Density-matrix bounds for the H₈⁻ ring as it expands, (9e, 8o)

The 8 protons lie in order on a regular polygon with the side r = 1, 1.3, 1.6, 2, 2.5 and 3 Å. At each point H is the Coulomb Hamiltonian of 9 electrons in the 8 natural orbitals of a ²Ag CASSCF/cc-pVDZ solution. This finite model is defined by its integrals in double precision, and its lower bounds say nothing about the continuum.

Orbitals at 1 Å (D2h labels; main atomic weights):
1 (ag): σ
2 (b₁u): σ; H2/H4/H6/H8 1s 51%, H3/H7 1s 49%
3 (b₂u): σ; H2/H4/H6/H8 1s 51%, H1/H5 1s 49%
4 (b₃g): nonbonding; H2/H4/H6/H8 1s 95%
5 (ag): nonbonding; H1/H3/H5/H7 1s 97%
6 (b₁u): σ*; H3/H7 1s 49%, H2/H4/H6/H8 1s 47%
7 (b₂u): σ*; H1/H5 1s 49%, H2/H4/H6/H8 1s 47%
8 (ag): σ*; H2/H4/H6/H8 1s 50%, H1/H3/H5/H7 1s 49%

E(r) is H's lowest doublet eigenvalue, in millihartree (mEh) from −4.189 hartree. The correlation energy will mean its depth below Φ, the high-spin determinant of these orbitals with most weight in that state. How do the lower bounds hold up along this path, and what do they prove about its shape?

Energy bounds are rounded outwards (lower ones down, upper ones up). The gaps and percentages that follow come from the printed numbers.

⟨H⟩ is linear in the one- and two-electron density matrices (the moments), so its minimum under conditions that every state obeys is a lower bound, here certified in interval arithmetic. The minimizing moments are called the optimum. With annihilators a, occupations n = a†a and their total N, ⟨B†B⟩ ≥ 0 for any linear combination B of monomials aa (D), a†a† (Q) or a†a (G). For aaa (T1) or a†aa (T2), the three-electron terms cancel in ⟨B†B + BB†⟩ ≥ 0. With S_z = S = 1/2, the sum rules are ⟨X(N↑ − 5)⟩ = ⟨X(N↓ − 4)⟩ = ⟨XS₊⟩ = 0 for X = 1 or a†a.

Full CI gives the trial state Ψ (²Ag), which is numerically exact, so the gaps below are the lower bounds' own slack.
r | natural occupations | weight of Φ | correlation energy | E ≤
1 Å | 1.99 1.98 1.98 1.97 1.00 0.04 0.04 0.01 | 0.94 | 74.5 | −74.430
1.3 Å | 1.97 1.95 1.95 1.94 1.00 0.08 0.08 0.04 | 0.87 | 107 | −89.09
1.6 Å | 1.92 1.90 1.89 1.89 1.00 0.16 0.16 0.09 | 0.75 | 153 | 9.62
2 Å | 1.80 1.78 1.76 1.76 1.00 0.33 0.33 0.24 | 0.53 | 245 | 132.18
2.5 Å | 1.67 1.58 1.58 1.57 1.01 0.56 0.56 0.48 | 0.29 | 382 | 216.31
3 Å | 1.62 1.45 1.45 1.41 1.01 0.71 0.71 0.65 | 0.18 | 501 | 253.79
At 2 Å, 2.5 Å and 3 Å, Φ is a poor reference. It may lie well above the Hartree–Fock determinant, which would make the relative gaps there look smaller.

Lower bounds, with each gap as a share of the correlation energy:
r | DQ | DQG | DQG+T1 | DQG+T1+T2
1 Å | −339 (355%) | −95.3 (28%) | −84.13 (13%) | −75.227 (1.1%)
1.3 Å | −816 (679%) | −121.1 (30%) | −105.13 (15%) | −91.74 (2.5%)
1.6 Å | −937 (619%) | −36.2 (30%) | −13.2 (15%) | 3.18 (4.2%)
2 Å | −876 (412%) | 68.9 (26%) | 105.3 (11%) | 120.49 (4.8%)
2.5 Å | −718 (245%) | 148.9 (18%) | 195.8 (5.4%) | 203.15 (3.4%)
3 Å | −566 (164%) | 196.7 (11%) | 235.64 (3.6%) | 238.47 (3.1%)
mean seconds | 0.3 | 0.4 | 0.9 | 7.8

Next is the DQG optimum, uncertified. An eigenvalue is the least value of a condition's mean square over B with coefficients of norm 1 (– if above −10⁻⁵). At every point another doublet is so close that the optimum may resemble a mixture of states.
r | DQG gap | largest difference from Ψ's occupations | T1 eigenvalue | T2 eigenvalue | gap closed by T1
1 Å | 20.87 | 0.29 | −0.014 | −0.013 | 54%
1.3 Å | 32.01 | 0.31 | −0.025 | −0.023 | 50%
1.6 Å | 45.82 | 0.34 | −0.041 | −0.053 | 50%
2 Å | 63.28 | 0.36 | −0.085 | −0.11 | 58%
2.5 Å | 67.41 | 0.34 | −0.11 | −0.17 | 70%
3 Å | 57.09 | 0.32 | −0.13 | −0.20 | 68%

At 1 Å, Ψ has the leading weights |22221000⟩ 0.939, |21221100⟩ 0.0087, |22121010⟩ 0.0087 (digits are occupations of that point's natural orbitals, in order). The DQG optimum violates T1, for example on orbitals 2 [σ], 4, 5 [nonbonding] and 6, 7 [σ*]. Take B₁ = a₇↓a₅↓a₂↓ and B₂ = a₆↓a₄↓a₂↓ (braces are anticommutators).
rounded mean of | Ψ | DQG
{B₁†, B₁} = n₂↓n₅↓n₇↓ + (1−n₂↓)(1−n₅↓)(1−n₇↓) = 1 − n₂↓ − n₅↓ − n₇↓ + n₂↓n₅↓ + n₂↓n₇↓ + n₅↓n₇↓ | 0.005 | 0.002
{B₂†, B₂} = n₂↓n₄↓n₆↓ + (1−n₂↓)(1−n₄↓)(1−n₆↓) | 0.004 | 0.001
{B₁†, B₂} = [n₂↓ + (1−n₂↓)]a†₅↓a†₇↓a₆↓a₄↓ = a†₅↓a†₇↓a₆↓a₄↓ | 0.002 | 0.006
In the last column the cross term's size exceeds the Cauchy–Schwarz limit √(0.002×0.001) = 0.001. For B = B₁ − B₂, ⟨B†B + BB†⟩ = 0.002 + 0.001 − 2×0.006 = −0.009, against 0.005 in Ψ. Alone, this 2×2 block gives E ≥ −95.1, closing 1.0% of the gap.

That optimum also violates T2, for example on orbitals 4, 5 [nonbonding] and 6, 7, 8 [σ*]. Take B₁ = a†₈↑a₆↓a₅↓ and B₂ = a†₈↑a₇↓a₄↓.
rounded mean of | Ψ | DQG
{B₁†, B₁} = n₅↓n₆↓(1−n₈↑) + (1−n₅↓)(1−n₆↓)n₈↑ = n₈↑ + n₅↓n₆↓ − n₅↓n₈↑ − n₆↓n₈↑ | 0.0055 | 0.0041
{B₂†, B₂} = n₄↓n₇↓(1−n₈↑) + (1−n₄↓)(1−n₇↓)n₈↑ | 0.0059 | 0.0009
{B₁†, B₂} = [(1−n₈↑) + n₈↑]a†₅↓a†₆↓a₇↓a₄↓ = a†₅↓a†₆↓a₇↓a₄↓ | −0.0015 | −0.0060
In the last column the cross term's size exceeds the Cauchy–Schwarz limit √(0.0041×0.0009) = 0.0019. For B = B₁ + B₂, ⟨B†B + BB†⟩ = 0.0041 + 0.0009 − 2×0.0060 = −0.0070, against 0.0084 in Ψ. Alone, this 2×2 block gives E ≥ −95.1, closing 1.0% of the gap.

At 2.5 Å, where the DQG gap is largest in mEh, Ψ has the leading weights |22221000⟩ 0.294, |21221100⟩ 0.046, |22121010⟩ 0.046. The DQG optimum violates T1, for example on orbitals 2, 3 [σ], 5 [nonbonding] and 6, 7 [σ*]. Take B₁ = a₆↓a₅↓a₂↓ and B₂ = a₇↓a₅↓a₃↓.
rounded mean of | Ψ | DQG
{B₁†, B₁} = n₂↓n₅↓n₆↓ + (1−n₂↓)(1−n₅↓)(1−n₆↓) = 1 − n₂↓ − n₅↓ − n₆↓ + n₂↓n₅↓ + n₂↓n₆↓ + n₅↓n₆↓ | 0.071 | 0.028
{B₂†, B₂} = n₃↓n₅↓n₇↓ + (1−n₃↓)(1−n₅↓)(1−n₇↓) | 0.071 | 0.028
{B₁†, B₂} = [n₅↓ + (1−n₅↓)]a†₂↓a†₆↓a₇↓a₃↓ = a†₂↓a†₆↓a₇↓a₃↓ | −0.014 | −0.057
In the last column the cross term's size exceeds the Cauchy–Schwarz limit √(0.028×0.028) = 0.028. For B = B₁ + B₂, ⟨B†B + BB†⟩ = 0.028 + 0.028 − 2×0.057 = −0.058, against 0.114 in Ψ. Alone, this 2×2 block gains next to nothing.

That optimum also violates T2, for example on orbitals 1, 5 [nonbonding]. Take B₁ = n₁↑a₁↓, B₂ = n₅↑a₁↓ and B₃ = a†₁↑a₅↓a₅↑.
rounded mean of | Ψ | DQG
{B₁†, B₁} = n₁↑n₁↓ + n₁↑(1−n₁↓) = n₁↑ | 0.817 | 0.756
{B₂†, B₂} = n₁↓n₅↑ + (1−n₁↓)n₅↑ | 0.800 | 0.731
{B₃†, B₃} = (1−n₁↑)n₅↑n₅↓ + n₁↑(1−n₅↑)(1−n₅↓) | 0.059 | 0.091
{B₁†, B₂} = n₁↑n₁↓n₅↑ + n₁↑(1−n₁↓)n₅↑ = n₁↑n₅↑ | 0.644 | 0.640
{B₁†, B₃} = −a†₁↑a†₁↓a₁↑a†₁↑a₅↓a₅↑ = −a†₁↑a†₁↓a₅↓a₅↑ | 0.004 | −0.104
{B₂†, B₃} = a†₁↑a₅↓a₅↑a†₁↓a†₅↑a₅↑ = a†₁↑a†₁↓a₅↓a₅↑ | −0.004 | 0.104
For B = B₁ − B₂ + B₃, the last column gives ⟨B†B + BB†⟩ = 0.756 + 0.731 + 0.091 − 2×0.640 − 2×0.104 − 2×0.104 = −0.118, against 0.404 in Ψ. Alone, this 3×3 block gains next to nothing.

At 3 Å, Ψ has the leading weights |22221000⟩ 0.183, |12211110⟩ 0.040, |21211101⟩ 0.039. The DQG optimum violates T1, for example on orbitals 2, 3 [σ], 5 [nonbonding] and 6, 7 [σ*]. Take B₁ = a₆↓a₅↓a₂↓ and B₂ = a₇↓a₅↓a₃↓.
rounded mean of | Ψ | DQG
{B₁†, B₁} = n₂↓n₅↓n₆↓ + (1−n₂↓)(1−n₅↓)(1−n₆↓) = 1 − n₂↓ − n₅↓ − n₆↓ + n₂↓n₅↓ + n₂↓n₆↓ + n₅↓n₆↓ | 0.086 | 0.032
{B₂†, B₂} = n₃↓n₅↓n₇↓ + (1−n₃↓)(1−n₅↓)(1−n₇↓) | 0.086 | 0.032
{B₁†, B₂} = [n₅↓ + (1−n₅↓)]a†₂↓a†₆↓a₇↓a₃↓ = a†₂↓a†₆↓a₇↓a₃↓ | −0.016 | −0.061
In the last column the cross term's size exceeds the Cauchy–Schwarz limit √(0.032×0.032) = 0.032. For B = B₁ + B₂, ⟨B†B + BB†⟩ = 0.032 + 0.032 − 2×0.061 = −0.058, against 0.140 in Ψ. Alone, this 2×2 block gains next to nothing.

One point's lower bound and another's upper bound enclose E(3 Å) − E(1.3 Å), which the trial energies put at 342.88.
conditions | at least | at most | width over that
DQG | 196.7 − (−89.09) = 285.79 | 253.79 − (−121.1) = 374.89 | 26%
DQG+T1 | 235.64 − (−89.09) = 324.73 | 253.79 − (−105.13) = 358.92 | 10%
DQG+T1+T2 | 238.47 − (−89.09) = 327.56 | 253.79 − (−91.74) = 345.53 | 5.2%
DQG+T1 proves that 1.3 Å is the lowest of these points in this orbital space, whereas DQG cannot rule out 1 Å.